Seven quantum particles joined as a network of 9 bonds: bounds from springs

Seven distinguishable particles of mass 1 move in the two-dimensional continuum at zero total momentum. They are bonded along 12, 13, 15, 23, 24, 26, 27, 34, 36, and H = Σpᵢ²/2mᵢ + Σ_bonds v(r), with ħ = 1. Bound the ground-state energy E for v = −1/√r and v = r³.

Bounds are rounded outwards (lower ones down, upper ones up), and the constants in their formulas in the safe direction. Percentages come from the printed numbers.

If the kinetic energy is at least Σap², with each p conjugate to its bond, then E is at least the sum of the lowest levels e(a) of ap² + v. The naive split divides each particle's 1/2m equally among its bonds. Any springs kr²/2 on the bonds give a split that wastes nothing: if their ground state has ⟨r²⟩ = D on a bond, then a = kD²/2 and p = Σₗ⟨rₗ·r⟩pₗ/⟨r²⟩ (optimized Hall–Post). In the tables D, a and e are rounded down in turn, and sums count each bond of a row. For k = 1 the normal modes' z = ω² solve (z − 2)(z⁵ − 16z⁴ + 91z³ − 220z² + 215z − 70) = 0, and are 0.689, 1.08, 2, 3.03, 5.14, 6.06, so Σω = ΣD ≈ 9.75.
bonds | naive a | D | a
12 | 1/6 + 1/10 = 4/15 | 1.007495 | 0.507523
13 | 1/6 + 1/8 = 7/24 | 1.029095 | 0.529518
15 | 1/6 + 1/2 = 2/3 | 1.323402 | 0.875696
23 | 1/10 + 1/8 = 9/40 | 0.875251 | 0.383032
24, 26 | 1/10 + 1/4 = 7/20 | 1.047889 | 0.549035
27 | 1/10 + 1/2 = 3/5 | 1.287958 | 0.829417
34, 36 | 1/8 + 1/4 = 3/8 | 1.066584 | 0.568800

For v = −1/√r, scaling gives e(a) ≥ −0.645655/a^(1/3). The best springs obey k ∝ 1/D^(5/4), solved by iteration (0.06 s) and rounded.
bond | naive e | e at k = 1 | tuned k | D | a | e
12 | −1.0032 | −0.8095 | 0.79 | 1.1512 | 0.5234 | −0.8012
13 | −0.9736 | −0.7981 | 0.78 | 1.1693 | 0.5332 | −0.7963
15 | −0.7391 | −0.6749 | 0.37 | 2.1175 | 0.8295 | −0.6872
23 | −1.0616 | −0.8891 | 1 | 0.9559 | 0.4568 | −0.8384
24 (×2) | −0.9162 | −0.7885 | 0.75 | 1.2057 | 0.5451 | −0.7904
27 | −0.7656 | −0.6872 | 0.41 | 1.9575 | 0.7855 | −0.6998
34 (×2) | −0.8954 | −0.7793 | 0.73 | 1.2250 | 0.5477 | −0.7892
Summing over bonds gives E ≥ −8.1663 (naive), −6.9944 (k = 1) and −6.9821 (tuned k). Parabolas α + 0.183 kr²/2 that touch v lie above it, so envelope theory gives Σα + Σω ≤ −8.5142 + 7.9609 × √0.183, and E ≤ −5.1086. A Gaussian with variances sD has ⟨H⟩ ≤ 1.9903/s − 8.6788/s^(1/4), so E ≤ −6.6990 at s = 0.891. Write it as exp(−ρ²/4s). Any function of this hyperradius ρ sees at most −0.66344∇² − 15.720/√ρ in 12 dimensions, the operator that reproduces those terms, so E ≤ −6.7535.
Thus −6.9821 ≤ E ≤ −6.7535. Relative to the best upper bound, the three splits fall short by 21%, 3.6% and 3.4%, and the envelope misses by 24%. Tuning the springs closes 5% of the gap left at k = 1.

For v = r³, scaling gives e(a) ≥ 2.18746 a^(3/5). The best springs obey k ∝ √D, solved by iteration (0.06 s) and rounded.
bond | naive e | e at k = 1 | tuned k | D | a | e
12 | 0.989 | 1.45617 | 0.89 | 1.063532 | 0.503339 | 1.44896
13 | 1.044 | 1.49371 | 0.9 | 1.085615 | 0.530351 | 1.49512
15 | 1.715 | 2.02000 | 1 | 1.328234 | 0.882102 | 2.02885
23 | 0.893 | 1.22993 | 0.84 | 0.930845 | 0.363918 | 1.19273
24 (×2) | 1.165 | 1.52651 | 0.91 | 1.099791 | 0.550340 | 1.52868
27 | 1.610 | 1.95525 | 0.99 | 1.299876 | 0.836390 | 1.96510
34 (×2) | 1.214 | 1.55925 | 0.92 | 1.118259 | 0.575231 | 1.56980
Summing over bonds gives E ≥ 11.009 (naive), 14.32658 (k = 1) and 14.32772 (tuned k). Parabolas α + 2.7 kr²/2 that touch v lie below it, so envelope theory gives Σα + Σω ≥ −2.574 + 9.379 × √2.7, and E ≥ 12.837. A Gaussian with variances sD has ⟨H⟩ ≤ 2.3450/s + 40.648 s^(3/2), so E ≤ 14.388 at s = 0.272. Functions of its hyperradius see at most −0.78167∇² + 0.92161 ρ³ in 12 dimensions, so E ≤ 14.371.
Thus 14.32772 ≤ E ≤ 14.371. Relative to the best upper bound, the three splits fall short by 23%, 0.31% and 0.30%, and the envelope misses by 11%. Tuning the springs closes 3% of the gap left at k = 1.